Weighted clusters for the spin-1/2 ring-exchange model on the rhombohedral lattice, J = (1, 0.8), K = −0.2

Spins 1/2 sit on the infinite rhombohedral lattice (triangular layers in ABC stacking). Its 3D cell has one site (A), and A(1,−1,0) is A shifted by (1,−1,0) cells. Each cell's six bonds form two symmetry classes:
class 1, J₁ = 1: A–A(1,−1,0), A–A(1,0,1), A–A(0,1,1) (in a layer, making sheets)
class 2, J₂ = 0.8: A–A(1,0,0), A–A(0,1,0), A–A(0,0,1) (between layers, making a connected net)
H = Σ J Sᵢ·Sⱼ + K Σ R counts each bond once, with K = −0.2 and ħ = 1. Each cell has a term R on the rings A–A(0,0,1)–A(1,−1,1)–A(1,−1,0), A–A(0,1,0)–A(1,1,1)–A(1,0,1) and A–A(0,1,1)–A(1,1,1)–A(1,0,0). It is the cyclic permutation of the four spins plus its inverse. Bound the ground-state energy per site, e.

Bounds are rounded outwards (lower ones down, upper ones up). Unless stated otherwise, gaps and percentages come from the printed numbers.

Let c₁, c₂ be the means of ⟨S·S⟩ over each class and r that of ⟨R⟩ over the rings. Then e = 3c₁ + 2.4 c₂ − 0.6 r. One bond has S·S = −3/4, 1/4 at total spin 0, 1, with levels −0.75, 0.25 in class 1; −0.6, 0.2 in class 2. R lies between −2 and 2. Term by term, e ≥ −3 × 0.75 − 3 × 0.6 − 3 × 0.4 = −5.2500.

Any state bounds e from above. These repeat a unit along the given cell vectors, perhaps with commuting or disjoint gates on top, so that interval arithmetic can evaluate them on the infinite lattice.
optimized unit | repeated by | e ≤
two unentangled spins | (1,0,0) (1,−1,1) (0,1,1) | −0.85 + 10⁻⁶
one 12-site cluster | (2,0,0) (1,1,3) (1,−2,0) | −0.9282
one 14-site cluster joined by three 4-site and one 2-site gate | (2,1,1) (2,−3,−1) (1,0,2) | −0.9624

For Anderson's cluster bound, spread one cell's total couplings, 3 for c₁, 2.4 for c₂ and −0.6 for r, over the matching terms in a cluster, to make an operator W. Averaged over its symmetry copies, ⟨W⟩ = e in the ground state, so e ≥ λ for its lowest eigenvalue λ. The weights can be tuned, and other terms added with weights that cancel over equivalent places, since neither changes that average. These are six of 50 clusters tried with tuned weights, each the best trade-off of bound and simplicity in its size range, except V, picked as a weaker contrast:
I, a class-1 triangle with three of its 22 neighbours: A, A(1,−1,0), A(0,−1,−1), A(1,0,0), A(0,0,−1), A(1,−1,−1)
II, a class-1 bond with six of its 18 neighbours: A, A(1,−1,0), A(1,0,1), A(0,−1,−1), A(0,0,1), A(0,0,−1), A(1,−1,1), A(1,−1,−1)
III, a triangle with eight of its 22 neighbours: A, A(1,0,0), A(0,0,−1), A(0,1,0), A(1,−1,−1), A(1,−1,0), A(0,−1,−1), A(1,0,1), A(−1,0,−1), A(−1,1,0), A(0,1,1)
IV, a triangle with ten of its 22 neighbours: A, A(1,0,0), A(0,0,−1), A(0,1,0), A(1,0,−1), A(1,1,0), A(0,1,−1), A(1,1,1), A(−1,1,−1), A(−1,1,0), A(0,1,1), A(1,0,1), A(−1,0,−1)
V, A with its twelve neighbours: A, A(1,−1,0), A(−1,1,0), A(1,0,1), A(−1,0,−1), A(0,1,1), A(0,−1,−1), A(1,0,0), A(−1,0,0), A(0,1,0), A(0,−1,0), A(0,0,1), A(0,0,−1)
VI, a class-2 bond with twelve of its 18 neighbours and two further sites: A, A(1,0,0), A(0,1,0), A(0,0,−1), A(1,−1,0), A(1,0,1), A(−1,1,−1), A(2,−1,1), A(0,1,1), A(0,−1,−1), A(1,1,1), A(1,−1,−1), A(−1,1,0), A(−1,0,−1), A(2,−1,0), A(2,0,1)

The table has certified lower bounds on e, with the number of free weights in brackets. The gap is from a row's best bound to the best trial state's energy, relative to 0.8124, that state's depth below the infinite-temperature energy −0.15.
cluster | sites | bonds by class | equal weights | tuned weights | added pair terms | added four-site terms | gap | seconds
I | 6 | 6+6 | −2.1048 | none free | none free | none free | 141% | <0.1
II | 8 | 7+8 | −2.1105 | −1.8239 (3) | none free | −1.8235 (4) | 106% | 0.3
III | 11 | 17+11 | −1.8117 | −1.5975 (16) | −1.5847 (26) | not run | 77% | 1
IV | 13 | 17+19 | −1.5918 | −1.4518 (22) | −1.4243 (37) | not run | 57% | 6
V | 13 | 18+18 | −1.6237 | −1.5575 (3) | none free | −1.5361 (18) | 71% | 2
VI | 16 | 28+19 | −1.5657 | −1.4194 (15) | −1.3908 (29) | not run | 53% | 36
On VI, tuned weights close 24% of the gap from −1.5657 and added pair terms 4.7%.

Number the sites of VI from 1 to 16. Each row's terms share its weight evenly.
for | terms | equal weight | mean in a ground state of that W | tuned weight
c₁ | 1–5, 1–6, 2–3, 2–4 | 3/7 | −0.109 | 1.017
c₁ | 1–9, 1–10, 2–11, 2–12 | 3/7 | −0.093 | 0.846
c₁ | 1–13, 1–14, 2–15, 2–16 | 3/7 | −0.135 | 0.79
c₁ | 3–4, 5–6 | 3/14 | −0.136 | 0.114
c₁ | 3–7, 4–7, 5–8, 6–8 | 3/7 | −0.134 | 0.154
c₁ | 3–11, 4–12, 5–10, 6–9 | 3/7 | −0.096 | 0.123
c₁ | 9–13, 10–14, 11–16, 12–15 | 3/7 | −0.286 | −0.026
c₁ | 13–14, 15–16 | 3/14 | −0.132 | −0.018
c₂ | 1–2 | 12/95 | −0.120 | 0.664
c₂ | 1–3, 1–4, 2–5, 2–6 | 48/95 | −0.184 | 1.558
c₂ | 3–9, 4–10, 5–12, 6–11 | 48/95 | −0.235 | 0.065
c₂ | 3–13, 4–14, 5–15, 6–16 | 48/95 | −0.119 | 0.195
c₂ | 7–13, 7–14, 8–15, 8–16 | 48/95 | −0.233 | −0.041
c₂ | 9–11, 10–12 | 24/95 | −0.191 | −0.041
r | 1–9–11–2, 10–1–2–12 | −0.1 | 0.860 | −0.192
r | 1–3–11–6, 3–9–6–2, 4–1–5–12, 10–4–2–5 | −0.2 | 0.904 | −0.181
r | 2–6–8–15, 5–2–16–8, 7–13–1–4, 14–7–3–1 | −0.2 | 1.371 | −0.225
r | 5–6–16–15, 14–13–3–4 | −0.1 | 1.494 | −0.002
Equal weights let c₁ be −0.286 on 9–13 but −0.093 on the equivalent 1–9. Tuning gives these two terms the weights −0.0065 and 0.21, and both means become −0.114 in a mixture of the tuned W's lowest states. For total Sᶻ = 0, 1, 2, 3, 4, W's lowest levels are −1.4199, −1.4154, −1.4054, −1.3641, −1.3130, and no other sector goes below the least of them. With these rounded weights, interval Cholesky factorization proves W ≥ −1.4199, so e ≥ −1.4199. The table's −1.4194 comes from a separate certificate, with the weights tuned to seven decimals.

That optimum still tells apart operators that the lattice makes equivalent. Added terms equalize the sets (a), (b) and (c) in turn, each the best of up to four tried, using nine of the 14 further free weights.
set | added terms | mean just before its turn | weight
(a) | S·S on 1–15, 1–16, 2–13, 2–14 | −0.012 | 0.321
(a) | S·S on 3–5, 4–6 | −0.061 | 0.027
(a) | S·S on 3–10, 4–9, 5–11, 6–12 | −0.070 | −0.09
(a) | S·S on 7–9, 7–10, 8–11, 8–12 | −0.077 | −0.15
(a) | S·S on 9–16, 10–15, 11–13, 12–14 | −0.087 | −0.108
(b) | S·S on 1–7, 2–8 | 0.158 | −0.259
(b) | S·S on 1–11, 1–12, 2–9, 2–10 | 0.174 | −0.286
(b) | S·S on 3–6, 4–5 | 0.195 | 0.196
(b) | S·S on 3–14, 4–13, 5–16, 6–15 | 0.201 | 0.349
(c) | S·S on 3–8, 4–8, 5–7, 6–7 | −0.062 | 0.071
(c) | S·S on 9–12, 10–11 | −0.148 | −0.056
(c) | S·S on 9–15, 10–16, 11–14, 12–13 | −0.083 | −0.015
The 18 earlier weights are now 1.18, 0.79, 0.926, 0.148, 0.032, −0.081, −0.012, 0.017, 0.818, 1.711, −0.092, 0.199, −0.112, −0.124, −0.186, −0.184, −0.244, 0.014. With this rounding, W ≥ −1.3947, so e ≥ −1.3947, a gain of 0.0252. With unrounded weights, the three steps bring 43%, 44% and 13% of the gain. The table's −1.3908 comes from a separate certificate, with all 29 free weights tuned to seven decimals.

The best lower bound is the table's entry for VI with added pair terms, whose certificate isn't printed. So −1.3908 ≤ e ≤ −0.9624, which is 0.1124 to 0.5408 below the unentangled state's −0.85. Diagonalizing 15 sites with periods (2,−1,2) (1,2,1) (1,−1,−2) gives an uncertified −0.7855, which the upper bound rules out for the infinite lattice.
uncertified mean | optimum of cluster VI | best trial state | difference × coefficient in e
c₁ | −0.1094 | −0.1231 | −0.0411
c₂ | −0.1823 | −0.0897 | 0.2222
r | 1.0417 | 0.6297 | 0.2472
The last column adds up to 0.4283, which differs from cluster VI's gap of 0.4284 owing to rounding.

Retuning cluster IV, without added terms, at other values of K gives these bounds, beside its uncertified means:
K | e ≥ | c₁ | c₂ | r
−0.8 | −3.5361 | −0.10 | −0.07 | 1.28
−0.6 | −2.8065 | −0.15 | −0.11 | 1.17
−0.4 | −2.1175 | −0.16 | −0.12 | 1.13
0 | −0.8787 | −0.20 | −0.12 | 0.14
0.2 | −1.3704 | −0.17 | −0.12 | −0.94
0.6 | −2.5924 | −0.15 | −0.11 | −1.06
Used as a trial state at another K, the original ground state has energy e + (3r)(K + 0.2), which can't be below that row's bound. Since e ≤ −0.9624, K = 0 gives r ≥ (−0.8787 + 0.9624)/0.6 ≥ 0.139 and K = −0.8 gives r ≤ (−3.5361 + 0.9624)/(−1.8) ≤ 1.430.